Ising model on the square-kagome lattice, with J₁, J₂, J₅ and J₆

The infinite square-kagome lattice has sites (−1,−1), (1,−1), (−1,1), (1,1) of type A and (3,0), (0,3) of type B, repeated with periods (6,0) and (0,6), with metric R² = x² + y². Each site has a spin σ = ±1, and H = Σ J σᵢσⱼ, counting each pair once, with couplings labelled by symmetry class.

class | R² | example | pairs per site
1 | 4 | (−1,1) to (1,1), A–A | 2/3
2 | 5 | (1,1) to (3,0), A–B | 4/3
5 | 17 | (1,1) to (−3,0), A–B | 4/3
6 | 18 | (3,0) to (0,3), B–B | 2/3

Bound the ground-state energy per site, E₀, for (J₁, J₂, J₅, J₆) = (4, 4, −2, −1), (6, −6, 7, −1), (6, −4, −4, −3), (3, 1, 1, −1) and (4, 1, 1, 1).

With spatial averages C = ⟨σᵢσⱼ⟩, the energy per site is E = (2/3)J₁C₁ + (4/3)J₂C₂ + (4/3)J₅C₅ + (2/3)J₆C₆. An inequality that holds in every state of a small cluster can be averaged over all the cluster's symmetry images. That makes it a linear constraint on these moments in any configuration, periodic or not. Below, a, b, c, … are the values on a cluster's sites, in order, and brackets give the classes of their pairs. Each step adds a constraint that the last optimum violates, and minimizes E again. The steps were picked from a wider search, with the final certificate known.

For (4, 4, −2, −1), E = (8/3)C₁ + (16/3)C₂ − (8/3)C₅ − (2/3)C₆. Term by term, E ≥ −34/3 at the moments (C₁, C₂, C₅, C₆) = (−1, −1, 1, 1).
On the triangle a (1,−1), b (3,0), c (1,1) [ac in class 1; ab, bc in 2], ⟨(a+b+c)²⟩ = 3 + 2C₁ + 4C₂ ≥ 1, as the sum is odd, so L₁ = 1 + C₁ + 2C₂ ≥ 0. It was −2 at the last optimum; now linear programming gives E ≥ −6 at (−1, 0, 1, 1).
On the triangle a (−3,0), b (1,1), c (0,3) [bc in 2; ab in 5; ac in 6], (b+c−a)² ≥ 1 gives L₂ = 1 + C₂ − C₅ − C₆ ≥ 0. It was −1; now E ≥ −16/3 at (−1, 0, 1, 0).
On (1,−1), (−3,0), (1,1) [ac in 1; ab, bc in 5], (a−b+c)² ≥ 1 gives L₃ = 1 + C₁ − 2C₅ ≥ 0. It was −2; now E ≥ −14/3 at (1, −1, 1, −1).
On (3,0), (−1,1), (1,1) [bc in 1; ac in 2; ab in 5], (a−b+c)² ≥ 1 gives L₄ = 1 − C₁ + C₂ − C₅ ≥ 0. It was −2; now E ≥ −4 at (0, −1/2, 1/2, 0).
The certificate is E + 4 = (13/6)L₁ + (2/3)L₂ + (5/6)L₃ + (1/3)L₄, in which no term is negative. From above, a search of periodic cells suggests σ = +1 only where x + y ≡ 2, 4, 9 mod 12 (12-site cell). Per cell 4 of 8, 12 of 16, 4 of 16 and 4 of 8 pairs are antiparallel, which matches the optimum, so E₀ = −4.
Relative to the ordering energy (a uniformly random configuration’s energy minus this one’s), 4, the gap went 183%, 50%, 33%, 17%, 0, and dropping one constraint reopens it to 100% (L₁), 17% (L₂), 33% (L₃) or 17% (L₄). For general couplings the multipliers are (J₁ + 3J₂ + J₅ + J₆)/6 on L₁, −2J₆/3 on L₂, (J₁ − J₂ − 3J₅ + J₆)/6 on L₃ and (J₂ + J₆ − J₁ − J₅)/3 on L₄. Varying J₆ alone, the proof holds for −2 ≤ J₆ ≤ 0. Below −2 the structure is beaten by σ = −1 only where x − y ≡ 1, 2 mod 3 (6-site cell), with moments (−1, 0, 0, 1).

For (6, −6, 7, −1), E = 4C₁ − 8C₂ + (28/3)C₅ − (2/3)C₆. With L₁ to L₄, E ≥ −22 at (−1, 1, −1, 1).
On the sites of L₁, (a−b+c)² ≥ 1 gives L₅ = 1 + C₁ − 2C₂ ≥ 0. It was −2; now E ≥ −14 at (−1, 0, −1, 1).
On the sites of L₂, (a+b−c)² ≥ 1 gives L₆ = 1 − C₂ + C₅ − C₆ ≥ 0. It was −1; now E ≥ −40/3 at (−1, 0, −1, 0).
On the sites of L₃, (a+b+c)² ≥ 1 gives L₇ = 1 + C₁ + 2C₅ ≥ 0. It was −2; now E ≥ −38/3 at (1, 1, −1, −1).
On the sites of L₄, (a+b−c)² ≥ 1 gives L₈ = 1 − C₁ − C₂ + C₅ ≥ 0. It was −2; now E ≥ −26/3 at (0, 1/2, −1/2, 0).
The certificate is E + 26/3 = (8/3)L₅ + (2/3)L₆ + (10/3)L₇ + 2L₈. Take σ = −1 only at (−1,1), (1,1), (0,3), (−1,5), (1,5), with periods (6,6), (6,−6) (12-site cell). Per cell 4 of 8, 4 of 16, 12 of 16 and 4 of 8 pairs are antiparallel, which matches the optimum, so E₀ = −26/3.
Relative to the ordering energy, 26/3, the gap went 154%, 62%, 54%, 46%, 0, and dropping one constraint reopens it to 41% (L₅), 7.7% (L₆), 54% (L₇) or 46% (L₈). The simpler choice of σ = −1 only where x − y ≡ 1, 2 mod 3 (6-site cell) has moments (−1, 0, 0, 1), so the certificate's nonzero term is L₈ = 2, and it lies 2·2 = 4 above the lower bound.

For (6, −4, −4, −3), E = 4C₁ − (16/3)C₂ − (16/3)C₅ − 2C₆. With L₁ to L₈, E ≥ −26/3 at (1, 1, 1, 1).
The certificate is E + 26/3 = (8/3)L₃ + (4/3)L₅ + (8/3)(1 − C₂) + 2(1 − C₆). Take σ = +1 everywhere. Per cell 0 of 4, 0 of 8, 0 of 8 and 0 of 4 pairs are antiparallel, which matches the optimum, so E₀ = −26/3.
Relative to the ordering energy, 26/3, dropping one constraint reopens the gap to 7.7% (L₃) or 7.7% (L₅). As C₁ = 1 + L₅ − 2(1 − C₂), and C₁ ≤ 1 always, any configuration within ε of E₀ has 1 − (3/4)ε ≤ C₁ ≤ 1.

For (3, 1, 1, −1), E = 2C₁ + (4/3)C₂ + (4/3)C₅ − (2/3)C₆. With L₁ to L₈, E ≥ −8/3 at (−1, 0, 0, 1).
The certificate is E + 8/3 = (2/3)L₁ + (2/3)L₇ + (2/3)(1 + C₁) + (2/3)(1 − C₆). Take σ = −1 only where x − y ≡ 1, 2 mod 3 (6-site cell). Per cell 4 of 4, 4 of 8, 4 of 8 and 0 of 4 pairs are antiparallel, which matches the optimum, so E₀ = −8/3.
Relative to the ordering energy, 8/3, dropping one constraint reopens the gap to 25% (L₁) or 25% (L₇). For general couplings the multipliers are 2J₂/3 on L₁, 2J₅/3 on L₇, (2J₁ − 2J₂ − 2J₅)/3 on (1 + C₁) and −2J₆/3 on (1 − C₆). Varying J₆ alone, the proof holds for J₆ ≤ 0. Above 0 the structure is beaten by σ = −1 only where 2x − y ≡ 0, 1, 5 mod 6 (6-site cell), with moments (−1, 0, 0, −1).

For (4, 1, 1, 1), E = (8/3)C₁ + (4/3)C₂ + (4/3)C₅ + (2/3)C₆. With L₁ to L₈, E ≥ −10/3 at (−1, 0, 0, −1).
The certificate is E + 10/3 = (2/3)L₁ + (2/3)L₇ + (4/3)(1 + C₁) + (2/3)(1 + C₆). Take σ = −1 only where 2x − y ≡ 0, 1, 5 mod 6 (6-site cell). Per cell 4 of 4, 4 of 8, 4 of 8 and 4 of 4 pairs are antiparallel, which matches the optimum, so E₀ = −10/3.
Relative to the ordering energy, 10/3, dropping one constraint reopens the gap to 40% (L₁) or 40% (L₇). As C₅ = (1/2)L₇ − (1/2)(1 + C₁), any configuration within ε of E₀ has −(3/8)ε ≤ C₅ ≤ (3/4)ε.

The searches whose results were kept took 0.3 s.